Frustrating spins 1 on a doubly bridged pair of triangles

All 6 sites have spin s = 1. H = Σ J Sᵢ·Sⱼ over 8 bonds:
J = 3 on 1–2, 1–3, 4–6, 5–6
J = −1 on 2–5, 3–4
J = x on 2–3, 4–5
As x rises from 0, bound the first point x* at which the ground state's total spin changes.

Bounds are rounded outwards (lower ones down, upper ones up), and the intercepts and slopes of the states' lines are rounded up. Percentages come from the printed bounds.

Write H = A + xB. For x ≤ 0, Lieb–Mattis applies to the sublattices {1,6} and {2,3,4,5}, of spins 2×1 = 2 and 4×1 = 4, so S = 2. Let E be the lowest energy with S = 2, and F that of the other 6 sectors. Certified diagonalization (<0.1 s) gives, at x = 0:
S | multiplets | energy ≥ | slope ⟨B⟩ ≤
0 | 15 | −16.027 | 1.757
1 | 36 | −17.069 | 1.979
2 | 40 | −19.331 | 2.000
3 | 29 | −13.750 | 2.000
4 | 15 | −7.543 | 2.000
5 | 5 | 0.999 | 2.001
The one sector left out has energy ≥ 9.999.

Split B into solvable pieces:
  S₂·S₃ ≥ −1×(1 + 1) = −2; likewise S₄·S₅
So B ≥ −2×2 = −4. By Weyl, F ≥ −17.069 − 4x while E's state at x = 0 gives E ≤ −19.33 + 2x, so x* ≥ 2.261/6 ≥ 0.376.

E and F are concave, so they lie above their chords and below their states' lines ⟨A⟩ + x⟨B⟩. The spin holds while one of E's lines is under F's chords, and has changed once one of F's lines is under E's chords. A coarse scan first finds the spin changed at x = 2, so start there.
x = 2: E ≥ −15.334 with line −19.327 + 1.997x, and F ≥ −16.588 (S = 0) with line −12.934 − 1.826x.
  −19.327 + 1.997x minus F's chord is −2.258 at 0 and 1.255 at 2, so x* ≥ 2×2.258/3.513 ≥ 1.28.
  −12.934 − 1.826x minus E's chord is 6.397 at 0 and −1.252 at 2, so x* ≤ 2×6.397/7.649 ≤ 1.68.
x = 1.5: E ≥ −16.333 with line −19.329 + 1.999x, and F ≥ −16.061 (S = 1) with line −16.046 − 0.009x.
  [0, 1.5] is safe: at worst, at 1.5, −16.331 < −16.061.
  −19.327 + 1.997x minus F's chord is −0.2705 at 1.5 and 1.255 at 2, so x* ≥ 1.5 + 0.5×0.2705/1.5255 ≥ 1.588.
  −16.046 − 0.009x minus E's chord is 0.2735 at 1.5 and −0.73 at 2, so x* ≤ 1.5 + 0.5×0.2735/1.0035 ≤ 1.637.
x = 1.65: E ≥ −16.033 with line −19.329 + 1.999x, and F ≥ −16.062 (S = 1) with line −16.044 − 0.01x.
  −19.327 + 1.997x minus F's chord is −0.2705 at 1.5 and 0.03005 at 1.65, so x* ≥ 1.5 + 0.15×0.2705/0.30055 ≥ 1.6350.
  −16.046 − 0.009x minus E's chord is 0.2735 at 1.5 and −0.02785 at 1.65, so x* ≤ 1.5 + 0.15×0.2735/0.30135 ≤ 1.6362.

So 1.6350 ≤ x* ≤ 1.6362. The width is 0.073% of the lower end, and Weyl's bound reached 23% of that end. To first order in x, S = 0 would cross at (−16.027 + 19.331)/(2 − 1.757) ≈ 13.6. Classical spins start to cant near 1.50. Further diagonalization finds a ground state with S = 1 at x = 1.64; S = 0 at x = 2, 3, 5 and 10.